A rotor, row by row in Fourier space

(a) A particle on a ring has H = p² + V on 2π-periodic functions, with p = −i d/dθ and V = −2 cos θ − cos 2θ. Enclose its lowest energy E₀.
(b) As in (a), with H = (p − 1/4)² + V.
(c) As in (a), with H = (p − 1/3)² + V.

Bounds are rounded outwards (lower ones down, upper ones up). Gaps and percentages come from the rounded numbers as printed.

(a) On e^(inθ), H has the diagonal dₙ = n², with −1 at distance 1 and −1/2 at distance 2. For weights wₙ > 0, 2|ab| ≤ ta² + b²/t with t = wₘ/wₙ on each link shows that H ≥ E if (dₙ − E)wₙ ≥ Σ|Hₙₘ|wₘ, summed over m ≠ n, in every row. Start from w = 1 and raise the weights to the least integers that work.

For E = −5/3 the weights are 2, 4, 6, 4, 2 at n = −2, …, 2, and by symmetry half the rows suffice:
  n = 0: (5/3)·6 = 10 ≥ (4 + 4) + (1/2)(2 + 2) = 10
  n = 1: (8/3)·4 = 32/3 ≥ (6 + 2) + (1/2)(4 + 1) = 21/2
  n = 2: (17/3)·2 = 34/3 ≥ (4 + 1) + (1/2)(6 + 1) = 17/2
Further out w = 1, the left side is at least 32/3 and the right at most 11/2. So E₀ ≥ −5/3 > −1.667.

For E = −3/2 the weights are 2, 5, 14, 22, 14, 5, 2 at n = −3, …, 3, and by symmetry half the rows suffice:
  n = 0: (3/2)·22 = 33 ≥ (14 + 14) + (1/2)(5 + 5) = 33
  n = 1: (5/2)·14 = 35 ≥ (22 + 5) + (1/2)(14 + 2) = 35
  n = 2: (11/2)·5 = 55/2 ≥ (14 + 2) + (1/2)(22 + 1) = 55/2
  n = 3: (21/2)·2 = 21 ≥ (5 + 1) + (1/2)(14 + 1) = 27/2
Further out w = 1, the left side is at least 35/2 and the right at most 6. So E₀ ≥ −3/2 = −1.5.

The amplitudes 1, 3, 8, 13, 8, 3, 1 from n = −3 give E₀ ≤ [9 + 36 + 64 + 64 + 36 + 9 − 2(3 + 24 + 104 + 104 + 24 + 3) − (8 + 39 + 64 + 39 + 8)]/(1 + 9 + 64 + 169 + 64 + 9 + 1) = −464/317 < −1.463.

So −1.500 ≤ E₀ ≤ −1.463, a gap of 2.4% of the zero-point energy (1.53). Numerically (uncertified) E₀ ≈ −1.4747. On the same scale the lower bounds −1.667 and −1.500 miss it by 13% and 1.7%, and the upper by 0.76%.

(b) On e^(inθ), H has the diagonal dₙ = (n − 1/4)², with −1 at distance 1 and −1/2 at distance 2.

For E = −5/3 the weights are 2, 5, 9, 7, 3 at n = −2, …, 2:
  n = −2: (323/48)·2 = 323/24 ≥ (1 + 5) + (1/2)(1 + 9) = 11
  n = −1: (155/48)·5 = 775/48 ≥ (2 + 9) + (1/2)(1 + 7) = 15
  n = 0: (83/48)·9 = 249/16 ≥ (5 + 7) + (1/2)(2 + 3) = 29/2
  n = 1: (107/48)·7 = 749/48 ≥ (9 + 3) + (1/2)(5 + 1) = 15
  n = 2: (227/48)·3 = 227/16 ≥ (7 + 1) + (1/2)(9 + 1) = 13
Further out w = 1, the left side is at least 443/48 and the right at most 8. So E₀ ≥ −5/3 > −1.667.

For E = −3/2 the weights are 2, 7, 22, 42, 33, 13, 4 at n = −3, …, 3:
  n = −3: (193/16)·2 = 193/8 ≥ (1 + 7) + (1/2)(1 + 22) = 39/2
  n = −2: (105/16)·7 = 735/16 ≥ (2 + 22) + (1/2)(1 + 42) = 91/2
  n = −1: (49/16)·22 = 539/8 ≥ (7 + 42) + (1/2)(2 + 33) = 133/2
  n = 0: (25/16)·42 = 525/8 ≥ (22 + 33) + (1/2)(7 + 13) = 65
  n = 1: (33/16)·33 = 1089/16 ≥ (42 + 13) + (1/2)(22 + 4) = 68
  n = 2: (73/16)·13 = 949/16 ≥ (33 + 4) + (1/2)(42 + 1) = 117/2
  n = 3: (145/16)·4 = 145/4 ≥ (13 + 1) + (1/2)(33 + 1) = 31
Further out w = 1, the left side is at least 249/16 and the right at most 12. So E₀ ≥ −3/2 = −1.5.

The amplitudes 2, 6, 12, 9, 4, 1 from n = −2 give E₀ ≤ [81/4 + 225/4 + 9 + 729/16 + 49 + 121/16 − 2(12 + 72 + 108 + 36 + 4) − (24 + 54 + 48 + 9)]/(4 + 36 + 144 + 81 + 16 + 1) = −1097/752 < −1.458.

So −1.500 ≤ E₀ ≤ −1.458, a gap of 2.7% of the zero-point energy (1.53). Numerically (uncertified) E₀ ≈ −1.4737. On the same scale the lower bounds −1.667 and −1.500 miss it by 13% and 1.7%, and the upper by 1.0%.

(c) On e^(inθ), H has the diagonal dₙ = (n − 1/3)², with −1 at distance 1 and −1/2 at distance 2.

For E = −5/3 the weights are 2, 5, 9, 8, 4, 2 at n = −2, …, 3:
  n = −2: (64/9)·2 = 128/9 ≥ (1 + 5) + (1/2)(1 + 9) = 11
  n = −1: (31/9)·5 = 155/9 ≥ (2 + 9) + (1/2)(1 + 8) = 31/2
  n = 0: (16/9)·9 = 16 ≥ (5 + 8) + (1/2)(2 + 4) = 16
  n = 1: (19/9)·8 = 152/9 ≥ (9 + 4) + (1/2)(5 + 2) = 33/2
  n = 2: (40/9)·4 = 160/9 ≥ (8 + 2) + (1/2)(9 + 1) = 15
  n = 3: (79/9)·2 = 158/9 ≥ (4 + 1) + (1/2)(8 + 1) = 19/2
Further out w = 1, the left side is at least 115/9 and the right at most 6. So E₀ ≥ −5/3 > −1.667.

For E = −3/2 the weights are 2, 8, 26, 52, 44, 18, 5, 2 at n = −3, …, 4:
  n = −3: (227/18)·2 = 227/9 ≥ (1 + 8) + (1/2)(1 + 26) = 45/2
  n = −2: (125/18)·8 = 500/9 ≥ (2 + 26) + (1/2)(1 + 52) = 109/2
  n = −1: (59/18)·26 = 767/9 ≥ (8 + 52) + (1/2)(2 + 44) = 83
  n = 0: (29/18)·52 = 754/9 ≥ (26 + 44) + (1/2)(8 + 18) = 83
  n = 1: (35/18)·44 = 770/9 ≥ (52 + 18) + (1/2)(26 + 5) = 171/2
  n = 2: (77/18)·18 = 77 ≥ (44 + 5) + (1/2)(52 + 2) = 76
  n = 3: (155/18)·5 = 775/18 ≥ (18 + 2) + (1/2)(44 + 1) = 85/2
  n = 4: (269/18)·2 = 269/9 ≥ (5 + 1) + (1/2)(18 + 1) = 31/2
Further out w = 1, the left side is at least 365/18 and the right at most 15/2. So E₀ ≥ −3/2 = −1.5.

The amplitudes 1, 4, 8, 7, 3, 1 from n = −2 give E₀ ≤ [49/9 + 256/9 + 64/9 + 196/9 + 25 + 64/9 − 2(4 + 32 + 56 + 21 + 3) − (8 + 28 + 24 + 7)]/(1 + 16 + 64 + 49 + 9 + 1) = −1837/1260 < −1.457.

So −1.500 ≤ E₀ ≤ −1.457, a gap of 2.8% of the zero-point energy (1.53). Numerically (uncertified) E₀ ≈ −1.4732. On the same scale the lower bounds −1.667 and −1.500 miss it by 13% and 1.8%, and the upper by 1.1%.